Sums of squares for a spin-½ chain with XXZ and ZX terms

Each site n ∈ ℤ has a spin ½, with Pauli matrices Xₙ, Yₙ, Zₙ, and

H = Σₙ [XₙXₙ₊₁Zₙ₊₂ − ZₙXₙ₊₁].

Bound the ground-state energy per site, e, by writing H as a constant plus squares.

Bounds are rounded outwards (lower ones down, upper ones up). Gaps come from the printed numbers.

Term by term, e ≥ −2. Anticommuting terms do better, with a term shared among its translates where that helps: (−0.5Z₁X₂ − 0.5Z₂X₃)² = 0.5 and ((1/3)X₁X₂Z₃ + (1/3)X₂X₃Z₄ + (1/3)X₃X₄Z₅)² = 1/3, so e ≥ −√0.5 − √(1/3) ≥ −1.285.

A square A†A has a nonnegative mean, and a Pauli string's lies in [−1, 1]. Write ≃ for equality once summed over translates.
A = 11 − 8Z₁X₂ − 9Z₂X₃ + X₂X₃Z₄ − 3X₃X₄Z₅ has A†A = 276 − 176Z₁X₂ − 198Z₂X₃ + 22X₂X₃Z₄ − 66X₃X₄Z₅ − 16Z₁X₃Z₄ + 54Z₂X₄Z₅ + 48Z₁X₂X₃X₄Z₅ ≃ 276 − 374Z₁X₂ − 44X₁X₂Z₃ + 38Z₁X₃Z₄ + 48Z₁X₂X₃X₄Z₅.
B = 11 − 3Z₁X₂ + 6X₁X₂Z₃ + 4X₂X₃Z₄ + 5X₃X₄Z₅ has B†B = 207 − 66Z₁X₂ + 132X₁X₂Z₃ + 88X₂X₃Z₄ + 110X₃X₄Z₅ − 24Z₁X₃Z₄ − 30Z₁X₂X₃X₄Z₅ ≃ 207 − 66Z₁X₂ + 330X₁X₂Z₃ − 24Z₁X₃Z₄ − 30Z₁X₂X₃X₄Z₅.
The summand of H is then ≃ 0.00209 A†A + 0.00331 B†B − 1.26201 + 0.00012 Z₁X₂ − 0.00034 X₁X₂Z₃ + 0.00002 Z₁X₃Z₄ − 0.00102 Z₁X₂X₃X₄Z₅, so e ≥ −1.26201 − 0.00012 − 0.00034 − 0.00002 − 0.00102 = −1.26351.

Matrix-product states of bond dimension χ give e ≤ −1.005 (χ = 2), −1.062 (χ = 4), −1.072 (χ = 8), −1.074 (χ = 16) and −1.076 (χ = 32). From its unrounded means, the best has ⟨A†A⟩ = 41.6 and ⟨B†B⟩ = 29.5. With their weights these contribute 0.087 + 0.098 = 0.185 to its excess of about 0.188 over −1.26351, and the leftover strings the rest. The best product state found has −0.870, which puts the correlation energy at about 0.206. Gaps to −1.076 below are fractions of that.

A semidefinite program finds the best squares built from all strings, of limited length, in a window of sites, with leftover terms of H bounded by their size:

most factors | most sites spanned | window | strings | e ≥ | gap | time
1 | 1 | 4 | 13 | −2 | 449% | 0.01 s
1 | 1 | 12 | 37 | −2 | 449% | 0.02 s
2 | 2 | 4 | 40 | −1.345 | 131% | 0.03 s
2 | 2 | 10 | 112 | −1.300 | 109% | 0.4 s
2 | 3 | 6 | 100 | −1.220 | 70% | 0.3 s
3 | 3 | 4 | 112 | −1.334 | 125% | 0.2 s
3 | 3 | 6 | 208 | −1.157 | 39% | 3 s
2 | 3 | 10 | 184 | −1.215 | 67% | 3 s

So −1.157 ≤ e ≤ −1.076. The lower bound comes from the row (3, 3, 6), by a separate certificate that is not printed. The row (2, 3, 6) falls from −1.220 to −1.242 when the squares may not use Xₙ anywhere, −1.241 without Yₙ, −1.240 without XₙZₙ₊₁, −1.240 without YₙZₙ₊₁, −1.232 without Zₙ, −1.229 without XₙYₙ₊₁, −1.226 without ZₙYₙ₊₂ and −1.224 without XₙXₙ₊₁. Other strings, which it uses no more than these, were not tested.

uncertified mean | best row's optimum | trial state
XₙXₙ₊₁Zₙ₊₂ | −0.535 | −0.472
ZₙXₙ₊₁ | 0.621 | 0.605
ZₙXₙ₊₂Zₙ₊₃ | −0.503 | −0.405
ZₙXₙ₊₁Xₙ₊₂Xₙ₊₃Zₙ₊₄ | −0.350 | −0.283